A static Holstein distortion of the Hubbard model with exchange on the chain at n = 1

Spin-½ electrons move on an infinite one-dimensional lattice with sites A and B in each cell. Each cell's bonds, with the far end's cell offset in brackets, are A–B, B–A(1). Each site has two bonds.

  H = Σ_bonds [−t T_ij + J S_i·S_j] + Σ_sites (U/2) q_i²,

with T_ij = Σ_σ (c†_iσ c_jσ + h.c.), q_i = n_i − 1 and S_i the spin at i. Here t = 1, J = 2 and U = 3. There is n = 1 electron per site, and e is the ground-state energy per site. A static distortion adds u n_i to H on A, and subtracts it on B, at an elastic cost Ku² per site, with |u| ≤ 4. For which K does the minimum of Φ = e(u) + Ku² provably lie at u ≠ 0, and where?

Bounds on e, Φ and |u| are rounded outwards (lower ones down, upper ones up), and the limits on K down. Gaps come from the printed numbers.

Lower bounds come from Anderson's argument. In a symmetry-averaged state equivalent terms have equal means, so one cell of H − μ Σ q_i has the same mean as any cluster operator h with the same total coefficient for each type of term. That mean is at least the lowest level of h over all particle numbers. All sites are equivalent. At u ≠ 0 only the symmetries that keep the distortion count, so some types split. The coefficients are optimized on the sites A0 B0 A1 B1, and then on A0 B0 A1 B1 A2 B2 A3, there with T_ij and S_i·S_j allowed on further pairs, in 1 s a point. Sites are named by position, so B1 is site B of cell 1. Upper bounds are from matrix-product states of bond dimension up to 56. The gap between the two is given relative to the energy 1.344 that the undistorted trial state gains over uncorrelated sites, filled at random so as to minimize just the on-site terms. At u = 0 these have energy 0.

At u = 0, with sites numbered from 1 as listed, the coefficients on four sites round to
  h = −(T_12 + T_34)/2 − T_23 + 2(S_1·S_2 + S_3·S_4)/2 + 2 S_2·S_3 − 0.12(q_1² + q_4²)/2 + 3.12(q_2² + q_3²)/2.
With 0, 1, 2, … electrons the lowest levels are about 3.00, 0.35, −2.54, −2.69, −3.048, −2.69, −2.54, 0.35, 3.00. The proved minimum gives e ≥ −3.0481/2 ≥ −1.525.

At u = 2, the coefficients on four sites, at μ = −0.12, round to
  h = −0.51 T_12 − T_23 − 0.49 T_34 + 0.91 S_1·S_2 + 1.99 S_2·S_3 + 1.1 S_3·S_4 + 0.08 q_1² + 1.42 q_3² + 1.53 q_2² − 0.03 q_4² + 0.15 q_1 + 1.97 q_3 − 1.89 q_2 + 0.01 q_4.
The levels are about 2.76, −0.97, −3.14, −3.28, −3.569, −3.18, −2.81, −0.47, 3.24. The proved minimum gives e ≥ −3.5688/2 ≥ −1.785.

The table's other lower bounds, including all those on 7 sites, come from separate certificates that are not shown. Unless stated otherwise, what follows uses the better lower bound in each row.
u | lower bound, 4 sites | lower bound, 7 sites | upper bound | gap
0 | −1.525 | −1.381 | −1.344 | 2.8%
0.25 | −1.528 | −1.384 | – | –
0.5 | −1.537 | −1.392 | −1.355 | 2.8%
1 | −1.578 | −1.428 | −1.390 | 2.8%
1.5 | −1.656 | −1.503 | −1.459 | 3.3%
2 | −1.785 | −1.643 | −1.614 | 2.2%
2.5 | −1.982 | −1.875 | −1.864 | 0.82%
3 | −2.254 | −2.185 | −2.182 | 0.22%
4 | −2.977 | −2.953 | – | –

The lattice distorts if some trial state has Φ below the lower bound at u = 0:
  u = 0.5: −1.355 is too high
  u = 1: (−1.381 + 1.390)/1² proves it for K < 0.009
  u = 1.5: (−1.381 + 1.459)/1.5² proves it for K < 0.034
  u = 2: (−1.381 + 1.614)/2² proves it for K < 0.058
  u = 2.5: (−1.381 + 1.864)/2.5² proves it for K < 0.077
  u = 3: (−1.381 + 2.182)/3² proves it for K < 0.089
So u ≠ 0 for every K < 0.089. The bound from four sites would reach K < 0.073. If the trial energy at u = 0 were exact, the limit would be 0.093.

A symmetry reverses u, and e is concave in u since H is linear in it. So between grid points e lies above the chords of the lower bounds. At K = 0.071 the best trial state has Φ ≤ −2.182 + 0.071 × 3² ≤ −1.543.
range of u | slope of the chord | Φ is at least | verdict
0 to 0.25 | −0.012 | −1.382 | excluded
0.25 to 0.5 | −0.032 | −1.380 | excluded
0.5 to 1 | −0.072 | −1.375 | excluded
1 to 1.5 | −0.15 | −1.358 | excluded
1.5 to 2 | −0.28 | −1.360 | excluded
2 to 2.5 | −0.464 | −1.432 | excluded
2.5 to 3 | −0.62 | −1.546 | possible
3 to 4 | −0.768 | −1.817 | possible
Solving for the crossings, and rounding outwards, leaves 2.98 ≤ |u| ≤ 4.

At K = 0.049, u = 3 gives Φ ≤ −1.741, which leaves 2.99 ≤ |u| ≤ 4. At K = 0.1, u = 0 gives Φ ≤ −1.344, which leaves |u| ≤ 0.86 or 3.5 ≤ |u| ≤ 4. At K = 0.4, u = 0 gives Φ ≤ −1.344, which leaves |u| ≤ 0.33.